Local-energy lower bounds in the ³S sector of the two-electron ion with Z = 0.8

Two electrons move in continuous space around a fixed nucleus of charge 0.8. In atomic units,
H = p₁²/2 + p₂²/2 − 0.8/r₁ − 0.8/r₂ + 1/r₁₂.
The ³S sector has L = 0, even parity and antisymmetry in the positions of 1 and 2. Its continuum starts at E∞ = −0.32, the 1s energy of the one-electron ion. Bound the bottom E₁ of its spectrum from below without knowing any higher level, with gaps relative to |E∞|.

Bounds are rounded outwards (lower ones down, upper ones up). Gaps come from the printed numbers, as does the final percentage, which is rounded up.

Barta's inequality. Exchange symmetry forces a node on r₁ = r₂. Take φ = N exp(−S) with N = (r₂² − r₁²), which needn't be normalizable. Writing ψ = φf gives ⟨H⟩ = ∫ |φ|² Σᵢ|∇ᵢf|²/(2mᵢ) + ⟨Hφ/φ⟩, so E₁ is at least the infimum of the local energy Hφ/φ = V + Σᵢ(ΔᵢS − |∇ᵢS|² + 2∇ᵢS·∇ᵢN/N)/(2mᵢ), as the kinetic energy annihilates N. The poles of the potential V cancel if S's slope in each distance is exactly that pair's reduced mass times its attraction, divided by 1 plus the order of N's zero where that pair meets, here 1 × 0.8 and −0.5 × 1/2. That gives S₀ = 0.8r₁ + 0.8r₂ − 0.25r₁₂ and, with θᵢ the angle at particle i,
Hφ/φ = −0.7025 + 0.2 cos θ₁ + 0.2 cos θ₂ + 1.6/(r₁ + r₂),
whose last term is positive and vanishes far out. The rest is least on a straight line, since a stationary triangle would need all three cosines' coefficients to share a strict sign. With particle 1, 2 or 3 in the middle it is −0.7025, −0.7025 or −0.3025, so E₁ ≥ −0.7025. Dropping the repulsion gives −0.4, which is better. From above, 142 Hylleraas terms reach only −0.31974170, so the bound is E₁ ≤ E∞ ≤ −0.32000000.

Cubic corrections. Take S = S₀ + P/(ℓ² + r₁² + r₂²) with ℓ = 6, where the cubic P leaves those slopes unchanged wherever two particles meet. Hφ/φ is concave in P, so the best P solves a convex problem. Its terms were dropped one at a time, always the one least missed on a sample of triangles. The table admits them in the reverse order, and gives the best bound so far:
term added | E₁ ≥ | gap/|E∞|
(r₁ + r₂)(r₁r₂ − r₁₂²) | −0.6 | 0.88
(r₁³ + r₂³) | −0.421 | 0.32
r₁₂³ | −0.4101 | 0.28
(r₁² + r₂²) | −0.3966 | 0.24
[r₁r₂(r₁ + r₂ − r₁₂) + r₁₂(r₁² + r₂²)/2] | −0.3957 | 0.24
r₁₂² | −0.3957 | 0.24
With all the terms, ℓ = 1 gives −0.4081, ℓ = 3 gives −0.4003 and ℓ = 20 gives −0.4032.

Certificates. Clearing denominators turns Hφ/φ − E into a polynomial of degree 12, and its Bernstein coefficients are checked to be nonnegative on boxes of size and shape that cover all triangles, however large. With P's coefficients rounded, which can cost a little,
P = −0.13(r₁ + r₂)(r₁r₂ − r₁₂²) proves E₁ ≥ −0.604;
P = −0.35(r₁³ + r₂³) − 0.099(r₁ + r₂)(r₁r₂ − r₁₂²) proves E₁ ≥ −0.423;
P = 3.15(r₁² + r₂²) − 0.515(r₁³ + r₂³) − 0.0577r₁₂³ − 0.173(r₁ + r₂)(r₁r₂ − r₁₂²) proves E₁ ≥ −0.3968. On a few triangles, the local energy of S₀ compares as follows with that for the last P, whose three parts use the unrounded slopes:
r₁, r₂, r₁₂ | Hφ/φ for S₀ | S's three slopes | V | terms linear in S | quadratic term | Hφ/φ
2, 4, 2 | −0.436 | 0.801, 0.705, −0.188 | −0.100 | 0.352 | −0.623 | −0.371
2, 4, 4 | −0.211 | 0.826, 0.718, −0.151 | −0.350 | 0.590 | −0.496 | −0.256
2, 10, 8 | −0.569 | 0.778, 0.304, −0.0919 | −0.355 | 0.379 | −0.401 | −0.377
4, 6, 8 | −0.230 | 0.705, 0.506, −0.0613 | −0.2083 | 0.1838 | −0.3232 | −0.3477
8, 10, 2 | −0.614 | 0.536, 0.402, −0.191 | 0.320 | −0.301 | −0.286 | −0.267
12, 16, 20 | −0.365 | 0.519, 0.274, 0.0356 | −0.067 | 0.008 | −0.192 | −0.251

What holds the cubic bound down at ℓ = 6. The dual optimum (uncertified) is a distribution over the triangles where Hφ/φ is least, here with r₁ ≤ r₂. Each row merges nearby triangles and shows the heaviest:
weight | r₁, r₂, r₁₂
56% | infinitely large, as ≈ 0 : 1.00 : 1.00 (flat)
44% | infinitely large, as 0.21 : 0.79 : 1.00 (flat)
< 1% | all others

Higher degrees. Take S = S₀ + P/(ℓ² + r₁² + r₂²)ⁿ, with P of degree 2n + 1 and ℓ from a coarse scan:
n | coefficients | ℓ | E₁ ≥ | gap/|E∞| | seconds
1 | 6 | 6 | −0.3957 | 0.24 | 0.6
2 | 23 | 10 | −0.32000321 | 1.0e-5 | 1
At n = 2 the search stopped at its tolerance, 1e-5 of the energy.
So −0.32000321 ≤ E₁ ≤ −0.32000000. That doesn't decide whether the outer electron binds, but any binding is under 0.0011% of |E∞|.